Two strictly correlated electrons in a dome-shaped cloud with a dome-shaped core

In continuous three-dimensional space, two electrons have a density ρ that is the sum of a part ∝ (1 − r²/4) for r < 2, holding 0.8, and a part ∝ (1 − r²/16) for r < 4, holding 1.2. Pairs at distance d repel with w = exp(−d/5)/d. V is the least mean repulsion of any plan, a joint distribution of the two positions with density ρ.

Bounds on the repulsion are rounded outwards (lower ones down, upper ones up). Gaps come from the printed numbers.

The distance is at most r₁ + r₂, with equality on opposite sides of the centre. Its mean is therefore at most ∫rρ = 0.8·1.25 + 1.2·2.5 = 4, and as w is falling and convex, V ≥ w(∫rρ) ≥ 0.112. Convexity also makes it best to match small radii with large ones, since swapping partners brings two distances closer together whenever one pair has both larger radii. With N(r) the mean number within r, the optimal plan has N(r₁) = t and N(r₂) = 2 − t, for t uniform in (0, 1). The two radii meet at r = 1.81.

To bound its energy, cut t into K equal slices. Since w is convex, a pair's mean repulsion in a slice is at least w at its mean distance (Jensen), and at most the chord of w there, drawn across all distances that the positions' ranges allow (w at the least, if they are unbounded). For K = 5, with the chords from unrounded radii:
t | inner radius | outer radius | mean distance | repulsion ≥ | ≤
0 to 0.2 | 0 to 0.911 | 3.31 to 4.00 | 0.6741 + 3.557 | 0.1014 | 0.1101
0.2 to 0.4 | 0.911 to 1.18 | 2.93 to 3.31 | 1.055 + 3.115 | 0.1041 | 0.1056
0.4 to 0.6 | 1.18 to 1.40 | 2.57 to 2.93 | 1.292 + 2.752 | 0.1101 | 0.1114
0.6 to 0.8 | 1.40 to 1.60 | 2.18 to 2.57 | 1.496 + 2.382 | 0.1187 | 0.1202
0.8 to 1 | 1.60 to 1.81 | 1.81 to 2.18 | 1.701 + 1.976 | 0.1303 | 0.1320

Averaging over the slices, with the last upper bound standing for V in gap/V:
K | V ≥ | V ≤ | gap/V | time
1 | 0.112 | 0.204 | 81% | <0.01 s
2 | 0.1127 | 0.1300 | 15% | <0.01 s
5 | 0.11292 | 0.11586 | 2.6% | 0.01 s
20 | 0.112979 | 0.113203 | 0.20% | 0.02 s
100 | 0.1129818 | 0.1129942 | 0.011% | 0.09 s
500 | 0.11298202 | 0.11298278 | 0.00067% | 0.4 s

The dual certificate is the Kantorovich potential u, with u′(r) = w′(r + f), where f is the partner's radius, and u(∞) = 0. Then u(r₁) + u(r₂) − w(d) is greatest on the plan, where it equals 0.311, so V = ∫ρu − 0.311. Uncertified values:
r | N(r) | f | w(r + f) | u(r) | u(f)
0.32 | 0.010 | 3.87 | 0.103 | 0.295 | 0.119
0.56 | 0.050 | 3.68 | 0.101 | 0.285 | 0.127
0.82 | 0.149 | 3.42 | 0.101 | 0.273 | 0.139
1.1 | 0.332 | 3.05 | 0.105 | 0.261 | 0.155
1.2 | 0.415 | 2.90 | 0.107 | 0.256 | 0.162
1.4 | 0.603 | 2.57 | 0.114 | 0.246 | 0.179
1.5 | 0.704 | 2.38 | 0.119 | 0.241 | 0.189
1.7 | 0.901 | 1.958 | 0.132 | 0.229 | 0.213
1.9 | 1.064 | 1.74 | 0.133 | 0.217 | 0.227
2.4 | 1.308 | 1.49 | 0.118 | 0.187 | 0.241
2.9 | 1.583 | 1.20 | 0.107 | 0.162 | 0.256
3.4 | 1.844 | 0.834 | 0.101 | 0.139 | 0.273